Ground-state bootstrap of two coupled Kerr oscillators with two-photon driving

Bosonic modes a and b have, with no cut-off on the number of quanta,
  H = a†²a² + a†a − 0.5(a†² + a²) + b†²b² + b†b − 0.5(b†² + b²) + 0.25(a†b + b†a).
Bound its lowest eigenvalue E₀ on both sides.

Bounds, including derived ones, are rounded outwards (lower ones down, upper ones up). Widths and growth factors come from the printed numbers, and keep two significant digits.

Means are taken in a ground state, averaged over (a, b) → (−a, −b), (a, b) → (b, a) and complex conjugation, so they are real. The equations of motion are
  [a, H] = 2a†a² − a† + a + 0.25b
  [b, H] = 2b†b² + 0.25a − b† + b
Stationarity, ⟨[O, H]⟩ = 0, gives
  O = a²: 4⟨a†a³⟩ + 4⟨a²⟩ − 2⟨a†a⟩ + 0.5⟨ab⟩ − 1 = 0
  O = ab: 2⟨a†a²b⟩ + 2⟨b†ab²⟩ + 0.25⟨a²⟩ + 2⟨ab⟩ − 2⟨b†a⟩ + 0.25⟨b²⟩ = 0
  O = b²: 4⟨b†b³⟩ + 0.5⟨ab⟩ + 4⟨b²⟩ − 2⟨b†b⟩ − 1 = 0
No operator lowers the ground energy, so ⟨O†[H, O]⟩ ≥ 0:
  O = a: −2⟨a†²a²⟩ + ⟨a²⟩ − ⟨a†a⟩ − 0.25⟨b†a⟩ ≥ 0
  O = a†: 2⟨a†²a²⟩ − ⟨a²⟩ + 5⟨a†a⟩ + 0.25⟨b†a⟩ + 1 ≥ 0
  O = a†a: 2⟨a²⟩ − 0.25⟨b†a⟩ ≥ 0
  O = a†b: 2⟨a†²b†a²b⟩ − 2⟨a†b†²ab²⟩ − 0.25⟨a†b†a²⟩ − ⟨b†a²b⟩ + ⟨a†ab²⟩ + 4⟨a†b†ab⟩ + 0.25⟨b†²ab⟩ − 2⟨b†²b²⟩ − 0.25⟨b†a⟩ + ⟨b²⟩ ≥ 0

For a short certificate, H equals −0.273 + Σ v†Gv, where the positive pivots of G's Gaussian elimination show that it is a sum of squares:
  v = (b², a², 1), G = [1, 0, −0.278; 0, 1, −0.278; −0.278, −0.278, 0.159], pivots ≈ 1.0, 1.0, 0.0044
    v†Gv = a†²a² + b†²b² − 0.278(a†² + a²) − 0.278(b†² + b²) + 0.159
  v = (b, a, b†, a†), G = [0.943, 0.266, −0.222, 0; 0.266, 0.943, 0, −0.222; −0.222, 0, 0.057, −0.016; 0, −0.222, −0.016, 0.057], pivots ≈ 0.94, 0.87, 2.2×10⁻⁴, 2.2×10⁻⁴
    v†Gv = −0.222(a†² + a²) + a†a + 0.25(a†b + b†a) − 0.222(b†² + b²) + b†b + 0.114
So E₀ ≥ −0.273.

By themselves, squares O†O with O above degree 2 add nothing, since their leading terms can't cancel. They count in the rows that impose both ⟨O†O⟩ ≥ 0 and ⟨O†[H, O]⟩ ≥ 0. The table has the least and greatest ⟨H⟩ that the constraints allow, for all O up to a degree, from exactly checked semidefinite duals. The width between them is relative to 0.232, the best upper bound's gain over the best coherent state, whose energy is about −0.031.

constraints | free moments | lower | upper | width | seconds
squares only | 15 | −0.2681 | none | — | 0.03
both, degree 2 | 21 | −0.2681 | −0.229 | 0.17 | 0.06
both, degree 3 | 44 | −0.26305621 | −0.263035 | 9.1×10⁻⁵ | 0.2
both, degree 4 | 78 | −0.263055898 | −0.263055897 | 4.3×10⁻⁹ | 1

A trial state with 30 oscillator states a mode gives E₀ ≤ −0.263055897. With constraints left out at degree 3, each bound's distance from the opposite end of the best interval, [−0.263055898, −0.263055897], grows by the factor in brackets:

restriction | lower | upper
O above degree 2 only annihilates | −0.2667 (×12000) | −0.229 (×1600)
O above degree 2 has at most one creation operator | −0.263074 (×58) | −0.230 (×1600)
no O above degree 2 mixes modes | −0.263131 (×240) | −0.2618 (×60)
⟨O†[H, O]⟩ ≥ 0 only to degree 2, stationarity kept | −0.26305621 (×1.0) | −0.230 (×1600)
⟨O†O⟩ only to degree 2 | −0.2672 (×13000) | −0.26262 (×21)

With ⟨H⟩ at most the trial state's energy, the constraints bound other means, beside uncertified values.

mean of | certified at degree 3 | an optimum with squares only
a†a | [0.07354, 0.07355] | 0.077
a†²a² | [0.07246, 0.07248] | 0.077
a†² + a² | [0.53619, 0.53621] | 0.56
a†b + b†a | [−0.07556, −0.07553] | −0.085
a†b† + ab | [−0.15733, −0.15729] | −0.18
a†b†ab | [0.01043, 0.01045] | 0.019

The best coherent state, rounded to a = 0.4 and b = −0.4, gives E₀ ≤ −0.028. On the Fock states |0, 0⟩, |0, 2⟩, |1, 1⟩, |2, 0⟩, |2, 2⟩,
  H = [0, −0.5√2, 0, −0.5√2, 0; −0.5√2, 4, 0.25√2, 0, −0.5√2; 0, 0.25√2, 2, 0.25√2, 0; −0.5√2, 0, 0.25√2, 4, −0.5√2; 0, −0.5√2, 0, −0.5√2, 8],
and the vector (1, 0.18, −0.06, 0.18, 0.03) gives E₀ ≤ −0.248. The ratio ⟨a†²a²⟩/⟨a†a⟩² is in [13.3946, 13.4021], so the quanta are bunched. The variance of i(a† − a) is in [0.6108, 0.6110], below the vacuum's 1. The covariance of a†a and b†b is positive, in [0.005020, 0.005042].